Three different atoms in a one-dimensional trap

Atoms A, B and C of masses 1, 3 and 1 move on a continuous line, each in a harmonic trap with ħ = ω = 1. Pairs repel by gδ(x − x′), with g(AB) = 5, g(AC) = 0.5 and g(BC) = 1. E is the lowest level of even parity of the internal motion, without the centre of mass's ½.

Bounds are rounded outwards (lower ones down, upper ones up). Gaps come from the printed numbers.

In mass-scaled coordinates this is a plane oscillator, where a pair of reduced mass μ makes a δ line of strength γ = g√μ: 5√(3/4) = 4.3301 for AB, 0.5√(1/2) = 0.35355 for AC and 1√(3/4) = 0.86603 for BC. Each ordering fills a wedge of angle φ, with cos²φ = (3/4) × (1/2)/1² = 3/8 (52.24°) for BAC, cos²φ = (3/4) × (3/4)/3² = 1/16 (75.52°) for ABC and cos²φ = (1/2) × (3/4)/1² = 3/8 (52.24°) for ACB. Free levels are 1, 3, 3, 3, 5, 5, 5, 5, …, and hard cores on all three pairs give 1 + 180°/75.52° in ABC, so 1 ≤ E ≤ 3.384.

In the free state with (0, 0) quanta along and across AB, √π V = 4.3301 + 0.35355 + 0.86603 ≈ 5.550, so first order estimates 1 + 5.550/√π = 4.131, beyond even the hard-core value.

Weinstein weakens each line by letting it act on only n Hermite modes. With G their free resolvent, each negative eigenvalue of 1/γ + G(ε) is a level lifted above ε. Take ε = 2.08 and the mode exp(−x²/2), which leaves 1.58 for the motion across. On one line G = Γ(−0.54)/2Γ(−0.04) = 0.0696. Between lines √π G = Σⱼ C(2j, j) 4⁻ʲ cos²ʲφ/(2j + 1 − ε):
AB and AC: −1/1.08 + (3/16)/0.92 + (27/512)/2.92 + (135/8192)/4.92 + 0.00541/6.92 + …, so the whole series gives G = −0.3947
AB and BC: −1/1.08 + (1/32)/0.92 + (3/2048)/2.92 + 7.63×10⁻⁵/4.92 + 4.17×10⁻⁶/6.92 + …, so G = −0.5029
AC and BC: −1/1.08 + (3/16)/0.92 + (27/512)/2.92 + (135/8192)/4.92 + 0.00541/6.92 + …, so G = −0.3947.
On AB, AC and BC, 1/γ + G = [[0.2309 + 0.0696, −0.3947, −0.5029], [−0.3947, 2.8284 + 0.0696, −0.3947], [−0.5029, −0.3947, 1.1547 + 0.0696]], with eigenvalues −0.014, 1.42 and 3.02. Of one free level under 2.08, none can stay, so E ≥ 2.08. At 2.13, [[0.343, −0.365, −0.479], [−0.365, 2.941, −0.365], [−0.479, −0.365, 1.267]] lifts zero of one, too few.

Rayleigh–Ritz with polynomials in each wedge's polar coordinates gives upper bounds. Gaps are relative to the shift from 1, about 1.25.
n | trial functions | lower | upper | gap | time
1 | 7 | 2.08 | 2.28 | 16% | 70 ms
2 | 19 | 2.234 | 2.254 | 1.6% | 0.11 s
4 | 61 | 2.2496 | 2.2536 | 0.32% | 90 ms
8 | 127 | 2.2525 | 2.2536 | 0.088% | 0.20 s
16 | 271 | 2.25325 | 2.25358 | 0.026% | 0.40 s
32 | 433 | 2.25346 | 2.25358 | 0.0096% | 0.92 s
So 2.25346 ≤ E ≤ 2.25358. Eight modes give 1.510 without AB (whose trial ⟨V⟩ is 0.182), 2.100 without AC (whose trial ⟨V⟩ is 0.124) and 1.890 without BC (whose trial ⟨V⟩ is 0.253).

The same methods enclose the other low levels of this symmetry.
level | free | bounds (lower at n = 8) | all cores hard
second | 3 | [3.166174, 3.166175] | 1 + 180°/52.24° ≈ 4.446 in BAC
third | 3 | [3.902602, 3.902610] | 1 + 180°/52.24° ≈ 4.446 in ACB
fourth | 3 | [4.1270, 4.1298] | 3 + 180°/75.52° ≈ 5.383 in ABC
fifth | 5 | [5.141509, 5.141512] | 1 + 360°/75.52° ≈ 5.767 in ABC
sixth | 5 | [5.195083, 5.195089] | 3 + 180°/52.24° ≈ 6.446 in BAC

Scaling all couplings:
g(AB), g(AC), g(BC) | lower at n = 16 | upper
0.5, 0.05, 0.1 | 1.2726684 | 1.2726738
2.5, 0.25, 0.5 | 1.88436 | 1.88452
10, 1, 2 | 2.65537 | 2.65578
50, 5, 10 | 3.276645 | 3.276729